A dilute three-dimensional Bose gas with four repulsive steps

Spinless bosons fill space, with ħ = mass = 1 and a pair potential v(r) that is 100 up to r = 0.2, 36 up to r = 0.5, 2.25 up to r = 0.8, 1 up to r = 1 and 0 beyond. We bound the ground-state energy per particle, e, in the thermodynamic limit, at the densities n = 0.00002, n = 10⁻⁷, n = 2×10⁻⁹ and n = 2×10⁻¹⁴.

Bounds on e are rounded outwards (lower ones down, upper ones up), and the gaps between them come from the printed numbers. Each k² is rounded down.

Solve ∇²f = vf outwards, with sinh(κr)/r and cosh(κr)/r, κ = √v: κ = 10 gives f′/f = 5.373 at r = 0.2, κ = 6 gives f′/f = 4.088 at r = 0.5, κ = 1.5 gives f′/f = 1.228 at r = 0.8 and κ = 1 gives f′/f = 0.7966 at r = 1. Matching 1 − a/r gives the scattering length a = 0.7966/1.7966 = 0.4434. Energies marked * are in units of the dilute limit, 2πna. The mean field would give e* ≤ 4.790.

Dyson's lemma. If −∇²f + vf = k²f has f > 0 and f′ ≥ 0 up to R, then integrating along rays in the other particles' Voronoi cells gives H ≥ k²X/2, where X counts the particles with a neighbour within R. The others form a packing, so their share is at most √2/(nR³) (Hales), and e ≥ k²(1 − share)/2.

From above, take such an f with f′(b) just above 0, scaled to 1 from b on. Its product over pairs has e = (n/2)∫g(v − ½∇²ln f) (Jackson–Feenberg). The bracket is nonnegative, and as f ≤ 1 the pair distribution obeys g ≤ f²/(1 − h)², with h = n∫(1 − f²). So e ≤ e₂/(1 − h)², where e₂ = (n/2)∫(f′² + vf²).

Quantity | n = 0.00002 | n = 10⁻⁷ | n = 2×10⁻⁹ | n = 2×10⁻¹⁴
na³ | 1.74×10⁻⁶ | 8.72×10⁻⁹ | 1.74×10⁻¹⁰ | 1.74×10⁻¹⁵
R | 51 | 310 | 1100 | 55000
k² | 0.0000101 | 4.47×10⁻⁸ | 10⁻⁹ | 7.99×10⁻¹⁵
packed share | 0.533 | 0.475 | 0.531 | 0.425
e* ≥ | 0.0423 | 0.0421 | 0.0420 | 0.0412
b | 20 | 100 | 400 | 20000
h | 0.00902 | 0.00112 | 0.000357 | 8.93×10⁻⁶
e₂* | 1.02722 | 1.0053 | 1.0013 | 1.0000
e* ≤ | 1.0461 | 1.0076 | 1.0021 | 1.0001

Cells (Lieb–Yngvason). In Neumann cells of side ℓ, keep a share η of the kinetic energy, with gap Δ = ηπ²/(2ℓ²), and turn the rest into UX, with U = (1 − η)k²/2. In the constant state |0⟩ of p particles, let q be the chance that a pair is within R, and q₀ ≤ 1 its value without walls. Then ⟨X⟩ ≥ x = p(q/q₀)(1 − (1 − q₀)^(p−1)), and counting pairs gives ⟨X²⟩/⟨X⟩ ≤ w = min(p, p(p − 1)q[2 + (p − 2)(4q₀ + (p − 3)q)]/x). Since X ≥ X|0⟩⟨0|X/⟨X⟩, the cell's energy Eₚ is at least the smaller root of E² − (Δ + Uw)E + ΔUx, and E₁ = 0. If Eₚ ≥ μp − c up to a p at which Eₚ ≥ μp, superadditivity extends that to all p, and e ≥ μ − c/(nℓ³). The tables show a few p, and their x, w and Eₚ* use unrounded inputs.

n = 0.00002: ℓ = 53, R = 17, k² = 0.000283 and η = 0.37 give Δ* = 11.7, U* = 1.60 and q = 0.09360. Take μ* = 0.3913.
p | 2 | 6 | 10
x | 0.1872 | 2.132 | 4.996
w | 2.000 | 6.000 | 10.00
Eₚ* | 0.2389 | 2.073 | 3.929
Eₚ* − μ*p | −0.5437 | −0.2748 | 0.016
The worst of all p ≤ 10 is p = 2, so e* ≥ 0.3913 − 0.5437/2.97754, which certifies 0.208.

n = 10⁻⁷: ℓ = 340, R = 83, k² = 0.00000234 and η = 0.21 give Δ* = 32.2, U* = 3.32 and q = 0.04555. Take μ* = 0.6533.
p | 2 | 4 | 11 | 18
x | 0.09111 | 0.5140 | 3.838 | 8.835
w | 2.000 | 2.742 | 9.758 | 18.00
Eₚ* | 0.2522 | 1.375 | 7.136 | 11.77
Eₚ* − μ*p | −1.0544 | −1.2382 | −0.0503 | 0.0106
The worst of all p ≤ 18 is p = 4, so e* ≥ 0.6533 − 1.2382/3.9304, which certifies 0.338.

n = 2×10⁻⁹: ℓ = 1600, R = 260, k² = 7.59×10⁻⁸ and η = 0.21 give Δ* = 72.7, U* = 5.38 and q = 0.01487. Take μ* = 0.9297.
p | 2 | 4 | 8 | 16 | 24
x | 0.02973 | 0.1752 | 0.7890 | 3.152 | 6.771
w | 2.000 | 2.213 | 3.036 | 6.466 | 12.67
Eₚ* | 0.1396 | 0.8179 | 3.612 | 13.06 | 22.34
Eₚ* − μ*p | −1.7198 | −2.9009 | −3.8256 | −1.8152 | 0.0272
The worst of all p ≤ 24 is p = 8, so e* ≥ 0.9297 − 3.8256/8.192, which certifies 0.462.

n = 2×10⁻¹⁴: ℓ = 120000, R = 9100, k² = 1.76×10⁻¹² and η = 0.073 give Δ* = 449, U* = 14.6 and q = 0.001675. Take μ* = 1.472.
p | 2 | 17 | 35 | 77 | 118
x | 0.003350 | 0.4494 | 1.934 | 9.159 | 20.84
w | 2.000 | 2.495 | 4.132 | 12.67 | 27.95
Eₚ* | 0.04604 | 6.162 | 26.31 | 116.1 | 211.9
Eₚ* − μ*p | −2.89796 | −18.862 | −25.21 | 2.756 | 38.204
The worst of all p ≤ 118 is p = 35, so e* ≥ 1.472 − 25.21/34.56, which certifies 0.742.

Result | n = 0.00002 | n = 10⁻⁷ | n = 2×10⁻⁹ | n = 2×10⁻¹⁴
e* ≥, cells reoptimized for Temple's Ux(Δ − Uw)/(Δ − Ux) | 0.180 | 0.307 | 0.442 | 0.737
best gap/upper bound | 80% | 66% | 54% | 26%